Electron capture from Li²⁺ (n = 3) into S¹⁵⁺ (n = 12)

An electron in ℝ³ has H = −½Δ − 16/r_A − 3/r_B in atomic units, with A and B fixed R apart. In ξ = (r_A+r_B)/R and η = (r_B−r_A)/R, the level 12oδ of SLi¹⁸⁺ has axial angular momentum m = 2, no node in ξ and 9 nodes in η, and 13qδ has one more in η (the names are those of the united atom). How close do their energies E come for 25 ≤ R ≤ 35?

Bounds are rounded outwards (lower ones down, upper ones up). Percentages and the tables' bounds on the gap come from the printed numbers.

A's n = 12 parabolic state with n₁ = 0, n₂ = 9 has E ≈ −8/9 − 3/R − 243/(8R²) − 9261/(32R³), and B's n = 3 state with n₂ = 0 has E ≈ −1/2 − 16/R + 64/R³. To order 1/R these uncertified curves meet at 13/(7/18) = 33.4, and with all their terms at 29.8. Their combinations have 9 + 0 = 9 or 10 nodes in η.

With E = −2p²/R², 2r_Ar_B(H−E) is the sum of X = −∂(ξ²−1)∂ + 4/(ξ²−1) + p²(ξ²−1) − 19Rξ on ξ > 1 and Y = −∂(1−η²)∂ + 4/(1−η²) + p²(1−η²) − 13Rη on |η| < 1. Both levels use X's lowest eigenvalue α, with Y's tenth or eleventh β. Those never coincide, so 12oδ and 13qδ can't cross. As α + β grows with p and vanishes at a level, the level is above a trial energy exactly when α + β > 0 there. On Laguerre and Legendre series, X and Y are diagonal plus a sum of squares. Dropping the squares beyond a cut gives exact floors under α and β, and zeroing the coefficients beyond it gives ceilings.
At R = 29.48 and p = 21.291, 12oδ has α ≤ −474.40 and β ≤ 474.38, so α + β ≤ −0.02, and 13qδ has α ≥ −474.41 and β ≥ 474.43, so α + β ≥ 0.02. In Y, 453.3(1−η²) − 383.2η crests at η = −0.42 with the value 534.3, 59.9 above 12oδ's β ≈ 474.4, so the electron has to tunnel from B to A.

At 29.48, cuts at N Laguerre and L Legendre terms give:
N | L | 12oδ | 13qδ | apart by at least | time
3 | 26 | [−1.24, −1.04] | [−1.08, −1.01] | overlap | 10 ms
3 | 29 | [−1.062, −1.043] | [−1.047, −1.039] | overlap | 20 ms
3 | 32 | [−1.0469, −1.0431] | [−1.0454, −1.0429] | overlap | 20 ms
4 | 35 | [−1.043355, −1.043315] | [−1.043113, −1.043073] | 0.000202 | 20 ms
5 | 35 | [−1.043322, −1.043317] | [−1.043080, −1.043075] | 0.000237 | 20 ms
5 | 38 | [−1.043319, −1.043318] | [−1.043077, −1.043076] | 0.000241 | 20 ms

From 25 to 35 the two trade places. The last column has each one's probability (uncertified) of being on B's side of the crest in Y's potential.
R | 12oδ | 13qδ | gap ≤ | on B
25 | [−1.142, −1.141] | [−1.092, −1.091] | 0.051 | >0.99, 0.02
29.43 | [−1.04416, −1.04415] | [−1.04358, −1.04357] | 0.00059 | 0.95, 0.05
29.46 | [−1.04363, −1.04362] | [−1.04331, −1.04330] | 0.00033 | 0.82, 0.18
29.48 | [−1.0433181, −1.0433180] | [−1.0430764, −1.0430763] | 0.000242 | 0.48, 0.52
29.5 | [−1.04310, −1.04309] | [−1.04277, −1.04276] | 0.00034 | 0.16, 0.84
29.53 | [−1.04283, −1.04282] | [−1.04225, −1.04224] | 0.00059 | 0.04, 0.96
35 | [−1.009, −1.008] | [−0.958, −0.957] | 0.052 | <0.01, >0.99

A table says nothing between its rows, but the product RE falls as R grows, by the virial theorem. So on a stretch [x, y] the gap is at least (y × 13qδ's floor at y − x × 12oδ's ceiling at x)/y. For instance,
on [33.3, 35], (33.3×1.017 − 35×0.958)/35 ≥ 0.00960;
on [32.2, 33.3], (32.2×1.024 − 33.3×0.981)/33.3 ≥ 0.00917;
on [31.37, 32.2], (31.37×1.029 − 32.2×0.998)/32.2 ≥ 0.00447;
on [29.4827, 29.4861], (29.4827×1.04328 − 29.4861×1.043)/29.4861 ≥ 0.000159;
on [29.4795, 29.4827], (29.4795×1.043324 − 29.4827×1.04304)/29.4827 ≥ 0.000170;
on [29.4762, 29.4795], (29.4762×1.043369 − 29.4795×1.043084)/29.4795 ≥ 0.000168;
on [26.3, 27.33], (26.3×1.109 − 27.33×1.063)/27.33 ≥ 0.00420;
on [25, 26.3], (25×1.141 − 26.3×1.075)/26.3 ≥ 0.00960.
42 stretches prove a gap of at least 0.000150, 65 stretches (2.1 s) prove 0.000220, and 124 stretches (3.5 s) prove 0.000238. So the least gap is in [0.000238, 0.000242], which fixes it to 1.7%; its top end is 0.048% of Li²⁺'s n = 3 binding energy.

The slopes of the two series differ by 13/R² − 60.8/R³ − 1060/R⁴ = 0.0112 at R = 29.5. With that, Landau–Zener theory (no bound) gives even odds of capture in one passage at the radial speed π(0.000242)²/(2 ln 2 × 0.0112) = 1.2×10⁻⁵.